One biased qubit and three modes with longitudinal, anisotropic and transverse coupling

With Pauli matrices X, Y, Z and untruncated oscillators a, b and c, in units of a's quantum,
H = 0.1X + 0.5Z + a†a + 0.5b†b + 2c†c + Z(a + a†) + [(0.4X − 0.2iY)b† + h.c.] + X(c + c†).
Bound the ground energy E from below, by sums of squares and by constraints on the ground state's moments.

Bounds are rounded outwards (lower ones down, upper ones up). Gaps and percentages come from the printed numbers, unless stated otherwise.

H is real. A Ritz state with up to 12 quanta gives E ≤ −1.69741354, which is S ≈ 1.19 below the uncoupled level at −0.510. Dropping the squares A†A with A = Z + a, 0.5A†A with A = 0.8X − 0.4iY + b and 2A†A with A = 0.5X + c leaves −1.9 + 0.1X + 0.18Z, so E ≥ −2.1060, a gap of 0.34 S.

Any other squares A†A may be dropped too, if what remains acts on the qubit alone. Letting A combine a, a†, b, b†, c, c† and qubit operators of the same symmetry gives −2.0017, closing 26% of that gap. Further terms in A, the best pair first, with the runners-up in brackets:
iYa and iYa†: −1.7358, 91% closed (in their place, the pair with iYc would reach about −1.7788 and that with iYb −1.9258).
Xa and Xa†: −1.7139, 96% closed (in their place, the pair with Zc would reach about −1.7255 and that with Za −1.7334).
Zc and Zc†: −1.7063, 98% closed (in their place, the pair with Zb would reach about −1.7107 and that with iYb −1.7123).
Zb and Zb†: −1.7048, 98% closed (in their place, the pair with Za would reach about −1.7053 and that with iYb −1.7056).

Pruned and rounded, such a certificate is H = R + Σ Qᵢⱼvᵢ†vⱼ, with Q positive semidefinite and given by its lower triangle:
v = (1, X, iY, b, b†, c, c†, iYa, iYa†),
Q = [0.018; 0.05, 1.396; −0.037, −0.25, 0.202; −0.008, 0.335, −0.209, 0.487; 0.008, 0.065, −0.009, 0, 0.013; −0.018, 0.7, −0.059, −0.026, −0.07, 1.919; 0.018, 0.3, −0.059, 0.07, 0.026, 0, 0.081; −0.008, −0.826, −0.07, 0.004, −0.078, −0.023, −0.22, 0.953; −0.008, −0.174, 0.07, −0.078, 0.004, −0.22, −0.023, 0, 0.047].
Expanding reproduces H's terms with oscillators, for example:
Za: 0.826 + 0.174 = 1
Xb: 0.335 + 0.065 = 0.4
iYb: 0.209 − 0.009 = 0.2
Xc: 0.7 + 0.3 = 1
a†a: 0.953 + 0.047 = 1
b†b: 0.487 + 0.013 = 0.5
c†c: 1.919 + 0.081 = 2
a: −0.07 + 0.07 = 0
b: −0.008 + 0.008 = 0
c: −0.018 + 0.018 = 0
What remains is R = −1.757, so E ≥ −1.757. This short version closes 85% of the first gap.

Allowing every A that is linear in the oscillators is the same as minimizing ⟨H⟩ over moments of degree 2 with all ⟨A†A⟩ ≥ 0, and gives −1.7042. An eigenstate also has ⟨[H, O]⟩ = 0, which that optimum violates. Of the most violated cases, these four gain most, with shares from unrounded bounds:
[H, Za] = −1 − 0.2iYa − Za − 0.4(Xab − Xb†a) − 0.8i(Yab + Yb†a) − 2i(Yac + Yc†a) has the mean 0.021. Imposed alone, it closes 3.2% of what is left.
[H, Xc] = −1 − 2Xc + iYc + 2i(Yac + Ya†c) + 0.4(Zbc − Zb†c) has the mean 0.036. Imposed alone, it closes 3.2% of what is left.
[H, iYb] = −0.2 − 0.4Z + Xb − 0.5iYb − 0.2Zb + 2(Xab + Xa†b − Zbc − Zc†b) − 0.8(Zb² + Zb†b) has the mean 0.035. Imposed alone, it closes 1.9% of what is left.
[H, Xb] = −0.4 − 0.2Z − 0.5Xb + iYb + 2i(Yab + Ya†b) + 0.4(Zb² − Zb†b) has the mean −0.015. Imposed alone, it closes under 1% of what is left.
A ground state has ⟨O†[H, O]⟩ ≥ 0 as well, since O cannot lower its energy. The cases that limit the fourth moments are
O = a²: ⟨2Za†²a + 2a†²a²⟩ ≤ 0.
O = ab: ⟨0.4Xa†b†a − 0.2iYa†b†a + Za†b†b + 1.5a†b†ab⟩ ≤ 0.
O = ac: ⟨Xa†c†a + Za†c†c + 3a†c†ac⟩ ≤ 0.
O = b²: ⟨0.8Xb†²b − 0.4iYb†²b + b†²b²⟩ ≤ 0.
O = bc: ⟨Xb†c†b + 0.4Xb†c†c − 0.2iYb†c†c + 2.5b†c†bc⟩ ≤ 0.
O = c²: ⟨2Xc†²c + 4c†²c²⟩ ≤ 0.

In the table O runs over the products whose commutator fits the degree, and ⟨Oᵢ†[H, Oⱼ]⟩ is a positive matrix.
constraints | moments | lower bound | gap/S | time
degree 2: squares | 59 | −1.7042 | 0.0057 | 20 ms
and [H, O] | 59 | −1.7009 | 0.0029 | 20 ms
and O†[H, O] | 59 | −1.7009 | 0.0029 | 30 ms
degree 4: squares alone | 429 | −1.7042 | 0.0057 | 0.4 s
and O†[H, O] for O = a², ab, ac, b², bc, c² | 429 | −1.69791 | 4.2e-4 | 0.3 s
and [H, O] | 429 | −1.697491 | 6.5e-5 | 0.5 s
and O†[H, O] | 429 | −1.69741408 | 4.5e-7 | 0.9 s
Squares of degree 4 alone gain nothing, as their quartic terms cannot cancel. The solver's residuals are bounded with the ground state's ‖aᵏψ‖ ≤ 1, ‖bᵏψ‖ ≤ 1.2ᵏ and ‖cᵏψ‖ ≤ 0.5ᵏ, which follow from taking those powers for O. Maximizing ⟨H⟩ under the last row's constraints gives E ≤ −1.697375 with no trial state.

With ⟨H⟩ held below the Ritz bound, the sixth row encloses these moments of the equal mixture of ground states:
moment | first row's optimum (uncertified) | proved
⟨X⟩ | −0.124 | [−0.1253, −0.1246]
⟨Z⟩ | −0.881 | [−0.9056, −0.9047]
⟨Za⟩ | −0.853 | [−0.8589, −0.8582]
⟨Xb⟩ | −0.123 | [−0.1081, −0.1074]
⟨iYb⟩ | 0.052 | [0.0502, 0.0506]
⟨Xc⟩ | −0.214 | [−0.2035, −0.2031]
⟨a²⟩ | 0.853 | [0.8582, 0.8589]
⟨a†a⟩ | 0.820 | [0.831, 0.834]
⟨b†b⟩ | 0.041 | [0.0331, 0.0338]